# Onsager's bound, improved by the squares of the random-phase approximation: one N–N π bond and two lone pairs of cis-diazene with its N2–N3–H4 angle at 75°

cis-diazene (H₂N₂, SMILES [H]/N=N\[H], with its heavy atoms numbered from the left), with its N2–N3–H4 angle set to 75°. Bond lengths in Å: N2–N3 1.20. We keep 6 electrons in 4 localized RHF/cc-pVDZ orbitals, and freeze the other 10. Filled in the mean field: 1 = sp(N3), 2 = sp(N2), 3 = π(N2–N3). Empty: 4 = π*(N2–N3).

H = Σ h_pq E_pq + ½ Σ (pq|rs) (E_pq E_rs − δ_qr E_ps), where E_pq = a†_p↑ a_q↑ + a†_p↓ a_q↓. It is defined by these rounded integrals, in millihartree, with h_pq = h_qp and (pq|rs) = (qp|rs) = (rs|pq). Any others are zero.
h11 = −2933, h22 = −2890, h33 = −2890, h44 = −2657, h12 = −19, h34 = −2
(11|11) = 775, (11|22) = 301, (11|33) = 463, (11|44) = 519, (22|22) = 784, (22|33) = 476, (22|44) = 504, (33|33) = 538, (33|44) = 547, (44|44) = 589
(12|12) = 2, (13|13) = 36, (14|14) = 60, (23|23) = 32, (24|24) = 45, (34|34) = 169
(11|12) = −6, (11|34) = −160, (22|12) = −8, (22|34) = 154, (33|12) = −1, (33|34) = 6, (44|12) = −3, (44|34) = −7
(13|14) = −45, (13|24) = 3, (14|23) = −4, (14|24) = −10, (23|24) = 37

Proved bounds are rounded outwards, the gaps between them come from the printed numbers, and a number after “at most” is rounded up. Means, estimates and other approximate numbers below are rounded one at a time, so a list of them can miss its exact total in the last digit, and one that shows as zero may just be small. The bounds and gains that are used to compare choices come from unrounded coefficients, so a proof with rounded ones can differ from them. Choices that are combined are tuned again together, so their gains do not simply add.

The aim is to bound the lowest energy E of 6 electrons from below, by writing H as nonnegative operators plus a one-electron operator. Write E12 for E_pq with p = 1 and q = 2, n1 = E11, T12 = E12 + E21 and |A|² = A†A.

## The repulsion as a sum of squares

Measure the densities from their mean-field values: δn1 = n1 − 2, δn2 = n2 − 2, δn3 = n3 − 2 and δn4 = n4. Let X_pq be δn_p for p = q and T_pq for p < q, and W = ½ Σ (pq|rs) X_pq X_rs, summed over p ≤ q and r ≤ s. Then H − W = Σ h_pq E_pq + J − S. Here J is the mean field's Hartree potential less its Hartree energy, and S = ½ Σ (pr|rq) E_pq is the self-interaction:
J = −9154 + 3078 n1 + 3122 n2 + 2954 n3 + 3140 n4 − 30 T12
S = 436.5 n1 + 431.5 n2 + 387.5 n3 + 431.5 n4 − 12 T12 − 4.5 T34

Completing the square in each X in turn (a Cholesky factorization) writes W as a sum of squares of Hermitian operators, whose weights are all positive: δn1 388, δn2 334, δn3 65, δn4 12, T12 0.85, T13 18, T14 1.9, T23 14, T24 0.58, T34 33. Dropping W, as Onsager did, leaves
H ≥ −9154 − 291.5 n1 − 199.5 n2 − 323.5 n3 + 51.5 n4 − 37 T12 + 2.5 T34
A one-electron operator is least when the lowest eigenvectors of its matrix are filled with two electrons each. Its eigenvalues, rounded down, are −323.6, −304.6, −186.5 and 51.5, so E ≥ −9154 − 2·323.6 − 2·304.6 − 2·186.5 = −10783.4. Here and below, weights and slacks are shown rounded, but the weights' signs and the bounds on the eigenvalues were checked in exact arithmetic.

## A trial state

H is small enough to diagonalize numerically, so we use the ground state and its energy to choose a short trial state, allowing up to seven configurations and 26 determinants in all. For an upper bound, mix these configurations, where |2220⟩ means a†_1↑ a†_1↓ a†_2↑ a†_2↓ a†_3↑ a†_3↓ acting on the vacuum, and so on:
φ1 = |2220⟩
φ2 = |2202⟩
φ3 = |0222⟩
φ4 = |2022⟩
The determinant |2220⟩ has the energy −2·2933 − 2·2890 − 2·2890 + 775 + 784 + 538 + 4·301 + 4·463 + 4·476 − 2·2 − 2·36 − 2·32 = −10509. By the Slater–Condon rules, the lower triangle of ⟨φi|H + 10509|φj⟩ is
φ1: 0
φ2: 169, 779
φ3: 60, 36, 1162
φ4: 45, 32, 2, 1037
Take ψ = 50 φ1 − 10 φ2 − 2 φ3 − 2 φ4. Then ⟨ψ|H + 10509|ψ⟩ = −100568 and ⟨ψ|ψ⟩ = 2608, so E ≤ −10509 − 100568/2608 ≤ −10547.5.

## Where the slack is

Dropping W treats every X as if it could stay at zero. But in |2220⟩ a transition density T_ia, from an orbital i to an emptier orbital a, has ⟨T_ia²⟩ = n_i − n_a, so the loss should be near ½ Σ (n_i − n_a)(ia|ia) = 60 + 45 + 169 = 274. The bounds are in fact about 235.9 apart, of which ⟨W⟩ in ψ is 204.9, and 31.0 is the one-electron operator's mean in ψ above its minimum.

## Squares that nearly vanish on the ground state

The de-excitation E_ia gives zero on the mean-field state, so a square built around it wastes little. With a little T_ia added, w E_ia + c T_ia = (w + c) E_ia + c E_ai has the form of an annihilation operator of the random-phase approximation. For any C = Σ c_pq X_pq and w > 0,
|w E_ia + C|²/w = w E_ai E_ia + ½ (T_ia C + C T_ia) + C²/w + ½ [E_ai − E_ia, C].
The two middle terms come out of W. The commutator is a one-electron operator, by [E_pq, E_rs] = δ_qr E_ps − δ_ps E_rq. The first term has to be paid for by the gap between the two orbitals' levels, which are the coefficients of n_i and n_a in the bound on H above. The operator E_ai E_ia is at most 2, and vanishes if a is empty or i is full, so for any split w = u + v with u, v ≥ 0,
2u (2 − n_i) + 2v n_a − w E_ai E_ia ≥ 0.
Subtracting this from H raises level i by 2u and lowers level a by 2v. For an estimate take C = c T_ia alone. It uses up the term ½ K T_ia² of W, where K = (ia|ia), when c + c²/w = K/2, and its commutator c (n_a − n_i) then gains c for each electron that i has more than a. The levels meet when 2w + 2c reaches their gap Δ, which gives c = KΔ/(2K + 2Δ).

| excitation i → a | K | Δ | c | w | estimated gain |
| --- | --- | --- | --- | --- | --- |
| 1 → 4 | 60 | 343 | 25.5 | 146 | 51 |
| 2 → 4 | 45 | 251 | 19.1 | 106 | 38 |
| 3 → 4 | 169 | 375 | 58.2 | 129 | 116 |

Excitations that share an orbital have to share its distance from the Fermi level, so begin with the best set that share none, leaving out any that gains under a tenth as much as the largest. That is 3 → 4 alone, for an estimated gain of 116. Once T_ia² is used up, W can stay positive only if its other terms with T_ia go too. So each further X_pq enters C with about (ia|pq)/(1 + 2c/w), less whatever any other squares already take of that coupling. Since all the levels have to fit around one Fermi level, we take w and its split into u and v from a numerical optimization of every coefficient, and then tune them to suit this rule for C.

For 3 → 4 take u = 60 and v = 68:
240 − 120 n3 + 136 n4 − 128 E43E34 ≥ 0
|128 E34 + C34|²/128 ≥ 0, with C34 = 58.1 T34 − 84 δn1 + 81 δn2 + 3 δn3 − 4 δn4
½ [E43 − E34, C34] = −58.1 n3 + 58.1 n4 + 3.5 T34

Subtract all these nonnegative operators from H. An exact Cholesky factorization confirms that what remains of W is still a sum of squares. Its terms in the T_ia² are roughly
30 T14² + 23 T24² + 0.028 T34²
Dropping it leaves
H ≥ −9394 − 291.5 n1 − 199.5 n2 − 145.4 n3 − 142.6 n4 − 37 T12 − T34
Its eigenvalues, rounded down, are −304.6, −186.5, −145.8 and −142.3, so E ≥ −9394 − 2·304.6 − 2·186.5 − 2·145.8 = −10667.8.

The lower bound is at most 120.3 below the upper bound. Evaluating each nonnegative part in ψ shows where that slack lies.

| part | slack |
| --- | --- |
| the bound on E43E34 | 10.7 |
| the square for 3 → 4 | 7.2 |
| what remains of W | 100.5 |
| the one-electron part | 1.8 |
| rounding of the total and of the rows above | 0.1 |

## What to add next

- A square for another excitation takes its exchange integral out of W, but competes for the same gaps.
- The bound on E_ai E_ia is loose when both electrons have moved from i to a. Squares of pair operators can put that slack to use. A plain square leaves a loss of K − 2c = K²/(K + Δ), which is roughly twice the pair's true correlation energy, so they should win back about half of that.
- Any sum q of the δn is an integer, so q(q + 1) ≥ 0 and q(q − 1) ≥ 0. Subtracting a multiple of the first spends some of W to lower those orbitals' levels, and of the second to raise them, which can leave more room for u and v.
- A leftover term in T_ia lets the one-electron part mix i and a without paying any repulsion. Centring the squares on another density adds that density's potential, which can cancel the term.

With every coefficient optimized numerically, the inequalities used so far would give about −10666.7. The table has a selection of candidates. The last column is how much each candidate would add to that, optimized in the same way (computed, not proved).

| candidate | evidence | gain |
| --- | --- | --- |
| a square for 1 → 4 | what remains of W's T14² term is 53 in ψ, and level 4 is now 149 above level 1 | 34.8 |
| a square for 2 → 4 | what remains of W's T24² term is 40 in ψ, and level 4 is now 57 above level 2 | 24.3 |
| pair squares for 3 → 4 | ½ K²/(K + Δ) ≈ 26.3 | 15.9 |
| a downward shift of levels 3 and 4 | now at −145 and −143 | 0.0 |
| an upward shift of levels 3 and 4 | now at −145 and −143 | 0.0 |
| new centres | T34 has the coefficient −1, and level 4 is now 3 above level 3 | 0.3 |

Go through the best candidates in order of gain, keeping each that still adds enough to those already kept, up to three now and two more in a second and last round. What counts as enough is set afresh in each round, from its best gain and the distance to the upper bound. Take a square for 1 → 4, a square for 2 → 4 and pair squares for 3 → 4, for a bound of about −10574.6.

After that the others would add: a downward shift of levels 3 and 4, 0.0; an upward shift of levels 3 and 4, 4.3; new centres, 1.1.

Take an upward shift of levels 3 and 4 as well, for a bound of about −10570.3.

## The improved proof

Start again from Onsager's form of H, with new weights and with operators D in place of the C. The weights are found as before, and the D follow the same rule as the C. With that rule and the rounding, the proof can fall short of the optimized bound.

With the pair operator P_p = a_p↓ a_p↑, the bound on E_ai E_ia still holds after subtracting 2u |P_i†|² + 2v |P_a|². Put in their place 2u |P_i† + t P_a†|² + 2v |P_a + t P_i|², which nearly vanish if −t is near the amplitude for moving the pair from i to a. Since 2 (P_a†P_i + P_i†P_a) = T_ia² − 2 E_ai E_ia + n_a − n_i, 2|P_i|² ≤ n_i and 2|P_a†|² ≤ 2 − n_a, that gives
2u (2 − n_i) + 2v n_a + ½ s (T_ia² + n_a − n_i) + u t² (2 − n_a) + v t² n_i − w E_ai E_ia ≥ 0,
where s = 2 (u + v) t and w = u + v + s. We round u t² and v t² up.

For 3 → 4 take u = 97, v = 0 and s = 48, so that t ≈ 0.25:
400 − 218 n3 + 18 n4 + 24 T34² − 145 E43E34 ≥ 0
|145 E34 + D34|²/145 ≥ 0, with D34 = 45.7 T34 − 98 δn1 + 94 δn2 + 4 δn3 − 4 δn4
½ [E43 − E34, D34] = −45.7 n3 + 45.7 n4 + 4 T34

For 1 → 4 take u = 100 and v = 0:
400 − 200 n1 − 100 E41E14 ≥ 0
|100 E14 + D14|²/100 ≥ 0, with D14 = 24 T14 − 30 T13 − T23 − 3.9 T24
½ [E41 − E14, D14] = −24 n1 + 24 n4 + 1.95 T12 − 15 T34

For 2 → 4 take u = 74 and v = 0:
296 − 148 n2 − 74 E42E24 ≥ 0
|74 E24 + D24|²/74 ≥ 0, with D24 = 17.9 T24 − 2.9 T14 + 25 T23
½ [E42 − E24, D24] = −17.9 n2 + 17.9 n4 + 1.45 T12 + 12.5 T34

To shift the levels take
48(δn3 + δn4)(δn3 + δn4 − 1) ≥ 0

Subtract all these nonnegative operators from H. An exact Cholesky factorization confirms that what remains of W is still a sum of squares. Its terms in the T_ia² are roughly
0.13 T14² + 0.12 T24² + 0.40 T34²
Dropping it leaves
H ≥ −10346 − 67.5 n1 − 33.6 n2 − 11.8 n3 − 6.1 n4 − 40.4 T12 + T34
Its eigenvalues, rounded down, are −94.4, −12, −6.8 and −6, so E ≥ −10346 − 2·94.4 − 2·12 − 2·6.8 = −10572.4.

The lower bound is at most 24.9 below the upper bound. Evaluating each nonnegative part in ψ shows where that slack lies.

| part | slack |
| --- | --- |
| the bound on E43E34 | 0.5 |
| the square for 3 → 4 | 1.6 |
| the bound on E41E14 | 0.3 |
| the square for 1 → 4 | 8.2 |
| the bound on E42E24 | 0.2 |
| the square for 2 → 4 | 6.4 |
| 48(δn3 + δn4)(δn3 + δn4 − 1) | 0.3 |
| what remains of W | 6.0 |
| the one-electron part | 1.3 |
| rounding of the total and of the rows above | 0.1 |

## Result

So −10572.4 ≤ E ≤ −10547.5 is proved for this Hamiltonian. The window is 24.9 millihartree wide, against the 38.5 by which the upper bound lies below the mean-field determinant. Diagonalizing in floating point gives E ≈ −10548.0, which isn't part of the proof.

# The same method for one N–N π bond and two lone pairs of cis-diazene with its N2–N3–H4 angle at 135°

cis-diazene (H₂N₂, SMILES [H]/N=N\[H], with its heavy atoms numbered from the left), with its N2–N3–H4 angle set to 135°. Bond lengths in Å: N2–N3 1.20. We keep 6 electrons in 4 localized RHF/cc-pVDZ orbitals, and freeze the other 10. Filled in the mean field: 1 = sp(N3), 2 = sp(N2), 3 = π(N2–N3). Empty: 4 = π*(N2–N3).

H = Σ h_pq E_pq + ½ Σ (pq|rs) (E_pq E_rs − δ_qr E_ps), where E_pq = a†_p↑ a_q↑ + a†_p↓ a_q↓. It is defined by these rounded integrals, in millihartree, with h_pq = h_qp and (pq|rs) = (qp|rs) = (rs|pq). Any others are zero.
h11 = −2875, h22 = −2927, h33 = −2890, h44 = −2660, h12 = −74, h34 = −9
(11|11) = 767, (11|22) = 322, (11|33) = 474, (11|44) = 511, (22|22) = 778, (22|33) = 474, (22|44) = 509, (33|33) = 536, (33|44) = 548, (44|44) = 589
(12|12) = 2, (13|13) = 29, (14|14) = 42, (23|23) = 34, (24|24) = 48, (34|34) = 171
(11|12) = −4, (11|34) = −147, (22|12) = −4, (22|34) = 153, (33|12) = 4, (33|34) = 2, (44|34) = −1
(13|14) = −33, (13|24) = 3, (14|23) = −4, (14|24) = −10, (23|24) = 39

The aim is to bound the lowest energy E of 6 electrons from below, by writing H as nonnegative operators plus a one-electron operator.

## The repulsion as a sum of squares

Measure the densities from their mean-field values: δn1 = n1 − 2, δn2 = n2 − 2, δn3 = n3 − 2 and δn4 = n4. Then H − W = Σ h_pq E_pq + J − S.
J = −9242 + 3126 n1 + 3148 n2 + 2968 n3 + 3136 n4 − 8 T12 + 16 T34
S = 420 n1 + 431 n2 + 385 n3 + 425 n4 − 9 T12 + 3.5 T34

Completing the square in each X in turn (a Cholesky factorization) writes W as a sum of squares of Hermitian operators, whose weights are all positive: δn1 384, δn2 321, δn3 63, δn4 12, T12 0.62, T13 15, T14 2.2, T23 15, T24 0.98, T34 35. Dropping W, as Onsager did, leaves
H ≥ −9242 − 169 n1 − 210 n2 − 307 n3 + 51 n4 − 73 T12 + 3.5 T34
Its eigenvalues, rounded down, are −307.1, −265.4, −113.7 and 51, so E ≥ −9242 − 2·307.1 − 2·265.4 − 2·113.7 = −10614.4.

## A trial state

H is small enough to diagonalize numerically, so we use the ground state and its energy to choose a short trial state, allowing up to seven configurations and 26 determinants in all. For an upper bound, mix these configurations, where |↑↓22⟩ means a†_1↑ a†_2↓ a†_3↑ a†_3↓ a†_4↑ a†_4↓ acting on the vacuum, and so on:
φ1 = |2220⟩
φ2 = |2202⟩
φ3 = |2022⟩
φ4 = |0222⟩
φ5 = |↑↓22⟩ − |↓↑22⟩
The determinant |2220⟩ has the energy −2·2875 − 2·2927 − 2·2890 + 767 + 778 + 536 + 4·322 + 4·474 + 4·474 − 2·2 − 2·29 − 2·34 = −10353. By the Slater–Condon rules, the lower triangle of ⟨φi|H + 10353|φj⟩ is
φ1: 0
φ2: 171, 747
φ3: 48, 34, 1043
φ4: 42, 29, 2, 920
φ5: 20, 0, −120, −120, 1066
Take ψ = 50 φ1 − 11 φ2 − 2 φ3 − 2 φ4 − φ5. Then ⟨ψ|H + 10353|ψ⟩ = −106967 and ⟨ψ|ψ⟩ = 2631, so E ≤ −10353 − 106967/2631 ≤ −10393.6.

## Where the slack is

Dropping W treats every X as if it could stay at zero. But in |2220⟩ a transition density T_ia, from an orbital i to an emptier orbital a, has ⟨T_ia²⟩ = n_i − n_a, so the loss should be near ½ Σ (n_i − n_a)(ia|ia) = 42 + 48 + 171 = 261. The bounds are in fact about 220.8 apart, of which ⟨W⟩ in ψ is 186.0, and 34.7 is the one-electron operator's mean in ψ above its minimum. Rounding accounts for the remaining 0.1.

## Squares that nearly vanish on the ground state

| excitation i → a | K | Δ | c | w | estimated gain |
| --- | --- | --- | --- | --- | --- |
| 1 → 4 | 42 | 220 | 17.6 | 92 | 35 |
| 2 → 4 | 48 | 261 | 20.3 | 110 | 41 |
| 3 → 4 | 171 | 358 | 58 | 121 | 116 |

Excitations that share an orbital have to share its distance from the Fermi level, so begin with the best set that share none, leaving out any that gains under a tenth as much as the largest. That is 3 → 4 alone, for an estimated gain of 116. Once T_ia² is used up, W can stay positive only if its other terms with T_ia go too. So each further X_pq enters C with about (ia|pq)/(1 + 2c/w), less whatever any other squares already take of that coupling.

For 3 → 4 take u = 81 and v = 36:
324 − 162 n3 + 72 n4 − 117 E43E34 ≥ 0
|117 E34 + C34|²/117 ≥ 0, with C34 = 57.3 T34 − 74 δn1 + 77 δn2 + δn3 − δn4
½ [E43 − E34, C34] = −57.3 n3 + 57.3 n4 + T34

Subtract all these nonnegative operators from H. An exact Cholesky factorization confirms that what remains of W is still a sum of squares. Its terms in the T_ia² are roughly
21 T14² + 24 T24² + 0.14 T34²
Dropping it leaves
H ≥ −9566 − 169 n1 − 210 n2 − 87.7 n3 − 78.3 n4 − 73 T12 + 2.5 T34
Its eigenvalues, rounded down, are −265.4, −113.7, −88.4 and −77.7, so E ≥ −9566 − 2·265.4 − 2·113.7 − 2·88.4 = −10501.

The lower bound is at most 107.4 below the upper bound.

| part | slack |
| --- | --- |
| the bound on E43E34 | 11.3 |
| the square for 3 → 4 | 6.4 |
| what remains of W | 86.7 |
| the one-electron part | 2.9 |
| rounding of the total and of the rows above | 0.1 |

## What to add next

With every coefficient optimized numerically, the inequalities used so far would give about −10499.9. The table has a selection of candidates. The last column is how much each candidate would add to that, optimized in the same way (computed, not proved).

| candidate | evidence | gain |
| --- | --- | --- |
| a square for 1 → 4 | what remains of W's T14² term is 37 in ψ, and level 4 is now 91 above level 1 | 21.2 |
| a square for 2 → 4 | what remains of W's T24² term is 42 in ψ, and level 4 is now 132 above level 2 | 29.4 |
| pair squares for 3 → 4 | ½ K²/(K + Δ) ≈ 27.6 | 16.9 |
| a downward shift of levels 3 and 4 | now at −88 and −78 | 0.0 |
| an upward shift of levels 3 and 4 | now at −88 and −78 | 0.0 |
| new centres | T34 has the coefficient 3, and level 4 is now 9 above level 3 | 1.8 |

Take a square for 2 → 4, a square for 1 → 4 and pair squares for 3 → 4, for a bound of about −10426.4.

After that the others would add: a downward shift of levels 3 and 4, 0.0; an upward shift of levels 3 and 4, 7.7; new centres, 2.4.

Take an upward shift of levels 3 and 4 as well, for a bound of about −10418.7.

## The improved proof

Start again from Onsager's form of H, with new weights and with operators D in place of the C.

For 3 → 4 take u = 95, v = 0 and s = 46, so that t ≈ 0.24:
391.2 − 213 n3 + 17.4 n4 + 23 T34² − 141 E43E34 ≥ 0
|141 E34 + D34|²/141 ≥ 0, with D34 = 46.8 T34 − 88 δn1 + 92 δn2 + δn3 − δn4
½ [E43 − E34, D34] = −46.8 n3 + 46.8 n4 + T34

For 2 → 4 take u = 56 and v = 0:
224 − 112 n2 − 56 E42E24 ≥ 0
|56 E24 + D24|²/56 ≥ 0, with D24 = 18 T24 − 3.4 T14 + 24 T23
½ [E42 − E24, D24] = −18 n2 + 18 n4 + 1.7 T12 + 12 T34

For 1 → 4 take u = 41 and v = 0:
164 − 82 n1 − 41 E41E14 ≥ 0
|41 E14 + D14|²/41 ≥ 0, with D14 = 15.1 T14 − 19 T13 − T23 − 2.5 T24
½ [E41 − E14, D14] = −15.1 n1 + 15.1 n4 + 1.25 T12 − 9.5 T34

To shift the levels take
47(δn3 + δn4)(δn3 + δn4 − 1) ≥ 0

Subtract all these nonnegative operators from H. An exact Cholesky factorization confirms that what remains of W is still a sum of squares. Its terms in the T_ia² are roughly
0.13 T14² + 0.062 T24² + 0.17 T34²
Dropping it leaves
H ≥ −10115.2 − 71.9 n1 − 80 n2 − 0.2 n3 + 0.7 n4 − 75.95 T12
Its eigenvalues, rounded down, are −152.1, −0.2, 0.1 and 0.7, so E ≥ −10115.2 − 2·152.1 − 2·0.2 + 2·0.1 = −10419.6.

The lower bound is at most 26.0 below the upper bound.

| part | slack |
| --- | --- |
| the bound on E43E34 | 0.1 |
| the square for 3 → 4 | 1.1 |
| the bound on E42E24 | 0.2 |
| the square for 2 → 4 | 9.0 |
| the bound on E41E14 | 0.2 |
| the square for 1 → 4 | 8.8 |
| 47(δn3 + δn4)(δn3 + δn4 − 1) | 0.4 |
| what remains of W | 5.7 |
| the one-electron part | 0.4 |
| rounding of the total and of the rows above | 0.1 |

## Result

So −10419.6 ≤ E ≤ −10393.6 is proved for this Hamiltonian. The window is 26.0 millihartree wide, against the 40.6 by which the upper bound lies below the mean-field determinant. Diagonalizing in floating point gives E ≈ −10393.7, which isn't part of the proof.

# The same method for one N–N π bond and two lone pairs of cis-diazene with its N2–N3–H4 angle at 180°

cis-diazene (H₂N₂, SMILES [H]/N=N\[H], with its heavy atoms numbered from the left), with its N2–N3–H4 angle set to 180°. It lies in the xy plane. Bond lengths in Å: N2–N3 1.20. We keep 6 electrons in 4 localized RHF/cc-pVDZ orbitals, and freeze the other 10. Filled in the mean field: 1 = p(N3), 2 = sp(N2), 3 = πz(N2–N3). Empty: 4 = πz*(N2–N3).

H = Σ h_pq E_pq + ½ Σ (pq|rs) (E_pq E_rs − δ_qr E_ps), where E_pq = a†_p↑ a_q↑ + a†_p↓ a_q↓. It is defined by these rounded integrals, in millihartree, with h_pq = h_qp and (pq|rs) = (qp|rs) = (rs|pq). Any others are zero.
h11 = −2692, h22 = −2937, h33 = −2896, h44 = −2659, h12 = 132, h34 = −37
(11|11) = 664, (11|22) = 332, (11|33) = 481, (11|44) = 506, (22|22) = 790, (22|33) = 473, (22|44) = 510, (33|33) = 534, (33|44) = 547, (44|44) = 589
(12|12) = 4, (13|13) = 18, (14|14) = 18, (23|23) = 34, (24|24) = 49, (34|34) = 171
(11|12) = −6, (11|34) = −129, (22|12) = 1, (22|34) = 157, (33|12) = −9, (33|34) = 3, (44|12) = −5
(12|34) = −1, (13|14) = −17, (13|23) = −1, (13|24) = −1, (14|23) = 2, (14|24) = 3, (23|24) = 39

The aim is to bound the lowest energy E of 6 electrons from below, by writing H as nonnegative operators plus a one-electron operator.

## The repulsion as a sum of squares

Measure the densities from their mean-field values: δn1 = n1 − 2, δn2 = n2 − 2, δn3 = n3 − 2 and δn4 = n4. Then H − W = Σ h_pq E_pq + J − S.
J = −9120 + 2954 n1 + 3190 n2 + 2976 n3 + 3126 n4 − 28 T12 + 62 T34
S = 352 n1 + 438.5 n2 + 378.5 n3 + 413.5 n4 − 1.5 T12 + 12.5 T34

Completing the square in each X in turn (a Cholesky factorization) writes W as a sum of squares of Hermitian operators, whose weights are all positive: δn1 332, δn2 312, δn3 49, δn4 13, T12 1.6, T13 9.0, T14 0.97, T23 17, T24 1.9, T34 32. Dropping W, as Onsager did, leaves
H ≥ −9120 − 90 n1 − 185.5 n2 − 298.5 n3 + 53.5 n4 + 105.5 T12 + 12.5 T34
Its eigenvalues, rounded down, are −299, −253.6, −22 and 53.9, so E ≥ −9120 − 2·299 − 2·253.6 − 2·22 = −10269.2.

## A trial state

H is small enough to diagonalize numerically, so we use the ground state and its energy to choose a short trial state, allowing up to seven configurations and 26 determinants in all. For an upper bound, mix these configurations, where |2220⟩ means a†_1↑ a†_1↓ a†_2↑ a†_2↓ a†_3↑ a†_3↓ acting on the vacuum, and so on:
φ1 = |2220⟩
φ2 = |2202⟩
φ3 = |2022⟩
φ4 = |0222⟩
The determinant |2220⟩ has the energy −2·2692 − 2·2937 − 2·2896 + 664 + 790 + 534 + 4·332 + 4·481 + 4·473 − 2·4 − 2·18 − 2·34 = −10030. By the Slater–Condon rules, the lower triangle of ⟨φi|H + 10030|φj⟩ is
φ1: 0
φ2: 171, 747
φ3: 49, 34, 1045
φ4: 18, 18, 4, 571
Take ψ = 50 φ1 − 11 φ2 − 2 φ3 − φ4. Then ⟨ψ|H + 10030|ψ⟩ = −102654 and ⟨ψ|ψ⟩ = 2626, so E ≤ −10030 − 102654/2626 ≤ −10069.0.

## Where the slack is

Dropping W treats every X as if it could stay at zero. But in |2220⟩ a transition density T_ia, from an orbital i to an emptier orbital a, has ⟨T_ia²⟩ = n_i − n_a, so the loss should be near ½ Σ (n_i − n_a)(ia|ia) = 18 + 49 + 171 = 238. The bounds are in fact about 200.2 apart, of which ⟨W⟩ in ψ is 165.6, and 34.5 is the one-electron operator's mean in ψ above its minimum. Rounding accounts for the remaining 0.1.

## Squares that nearly vanish on the ground state

| excitation i → a | K | Δ | c | w | estimated gain |
| --- | --- | --- | --- | --- | --- |
| 1 → 4 | 18 | 143.5 | 8 | 64 | 16 |
| 2 → 4 | 49 | 239 | 20.3 | 99 | 41 |
| 3 → 4 | 171 | 352 | 57.54 | 118 | 115 |

Excitations that share an orbital have to share its distance from the Fermi level, so begin with the best set that share none, leaving out any that gains under a tenth as much as the largest. That is 3 → 4 alone, for an estimated gain of 115. Once T_ia² is used up, W can stay positive only if its other terms with T_ia go too. So each further X_pq enters C with about (ia|pq)/(1 + 2c/w), less whatever any other squares already take of that coupling.

For 3 → 4 take u = 98 and v = 2:
392 − 196 n3 + 4 n4 − 100 E43E34 ≥ 0
|100 E34 + C34|²/100 ≥ 0, with C34 = 55 T34 − 61 δn1 + 75 δn2 + δn3
½ [E43 − E34, C34] = −55 n3 + 55 n4 + 0.5 T34

Subtract all these nonnegative operators from H. An exact Cholesky factorization confirms that what remains of W is still a sum of squares. Its terms in the T_ia² are roughly
9.0 T14² + 25 T24² + 0.25 T34²
Dropping it leaves
H ≥ −9512 − 90 n1 − 185.5 n2 − 47.5 n3 − 5.5 n4 + 105.5 T12 + 12 T34
Its eigenvalues, rounded down, are −253.6, −50.7, −22 and −2.4, so E ≥ −9512 − 2·253.6 − 2·50.7 − 2·22 = −10164.6.

The lower bound is at most 95.6 below the upper bound.

| part | slack |
| --- | --- |
| the bound on E43E34 | 9.2 |
| the square for 3 → 4 | 8.7 |
| what remains of W | 66.5 |
| the one-electron part | 11.1 |
| rounding of the total and of the rows above | 0.1 |

## What to add next

With every coefficient optimized numerically, the inequalities used so far would give about −10163.0. The table has a selection of candidates. The last column is how much each candidate would add to that, optimized in the same way (computed, not proved).

| candidate | evidence | gain |
| --- | --- | --- |
| a square for 1 → 4 | what remains of W's T14² term is 16 in ψ, and level 4 is now 85 above level 1 | 7.0 |
| a square for 2 → 4 | what remains of W's T24² term is 43 in ψ, and level 4 is now 180 above level 2 | 26.6 |
| pair squares for 3 → 4 | ½ K²/(K + Δ) ≈ 28.0 | 17.1 |
| a downward shift of levels 3 and 4 | now at −48 and −6 | 0.0 |
| an upward shift of levels 3 and 4 | now at −48 and −6 | 0.0 |
| new centres | T34 has the coefficient 12, and level 4 is now 42 above level 3 | 10.0 |

Take a square for 2 → 4, pair squares for 3 → 4 and new centres, for a bound of about −10111.1.

After that the others would add: a square for 1 → 4, 4.3; a downward shift of levels 3 and 4, 0.0; an upward shift of levels 3 and 4, 7.4.

Take an upward shift of levels 3 and 4 as well, for a bound of about −10103.7.

## The improved proof

Start again from Onsager's form of H, with new weights and with operators D in place of the C.

For 3 → 4 take u = 98, v = 0 and s = 48, so that t ≈ 0.24:
403.8 − 220 n3 + 18.1 n4 + 24 T34² − 146 E43E34 ≥ 0
|146 E34 + D34|²/146 ≥ 0, with D34 = 46.6 T34 − 78.7 δn1 + 95.8 δn2 + 1.8 δn3 − 0.6 T12
½ [E43 − E34, D34] = −46.6 n3 + 46.6 n4 + 0.9 T34

For 2 → 4 take u = 42 and v = 0:
168 − 84 n2 − 42 E42E24 ≥ 0
|42 E24 + D24|²/42 ≥ 0, with D24 = 17.3 T24 − 0.5 T13 + 1.6 T14 + 21.4 T23
½ [E42 − E24, D24] = −17.3 n2 + 17.3 n4 − 0.8 T12 + 10.7 T34

To shift the levels take
43(δn3 + δn4)(δn3 + δn4 − 1) ≥ 0

To recentre, replace each X by X − x in the D and in what remains of W, and each E_ia in its square by E_ia − x_ia/2. These squares stay nonnegative, and the commutators don't change. The x are tuned numerically along with the weights, and x_ia tends to have the opposite sign to the leftover coefficient of T_ia:
−0.08 for δn1, −0.08 for δn2, −0.1 for δn3, 0.26 for δn4, −0.16 for T12
The old squares minus the new ones is linear in the X, and joins the one-electron part. It is Σ (pq|rs) x_pq (X_rs − ½ x_rs) + ½ Σ (w − 2s) x_ia (T_ia − ½ x_ia), less 2λ q(x)(q − ½ q(x)) for each shift λ q(q ± 1), where q(x) is q at X = x. That comes to
−1.1834 + 4.74 n1 − 4.62 n2 + 0.18 n3 + 4.2 n4 − 0.64 T12 − 2.38 T34

Subtract all these nonnegative operators from H. An exact Cholesky factorization confirms that what remains of W is still a sum of squares. Its terms in the T_ia² are roughly
8.9 T14² + 0.074 T24² + 0.026 T34²
Dropping it leaves
H ≥ −9778.9834 − 85.26 n1 − 88.82 n2 + 11.28 n3 + 18.7 n4 + 105.66 T12 − 1.48 T34
Its eigenvalues, rounded down, are −192.8, 10.9, 18.6 and 18.9, so E ≥ −9778.9834 − 2·192.8 + 2·10.9 + 2·18.6 = −10105.5834.

The lower bound is at most 36.6 below the upper bound.

| part | slack |
| --- | --- |
| the bound on E43E34 | 0.2 |
| the square for 3 → 4 | 0.7 |
| the bound on E42E24 | 0.1 |
| the square for 2 → 4 | 11.6 |
| 43(δn3 + δn4)(δn3 + δn4 − 1) | 0.2 |
| what remains of W | 21.6 |
| the one-electron part | 2.1 |
| rounding of the total and of the rows above | 0.1 |

## Result

So, rounding outwards, −10105.6 ≤ E ≤ −10069.0 is proved for this Hamiltonian. The window is 36.6 millihartree wide, against the 39 by which the upper bound lies below the mean-field determinant. Diagonalizing in floating point gives E ≈ −10069.5, which isn't part of the proof.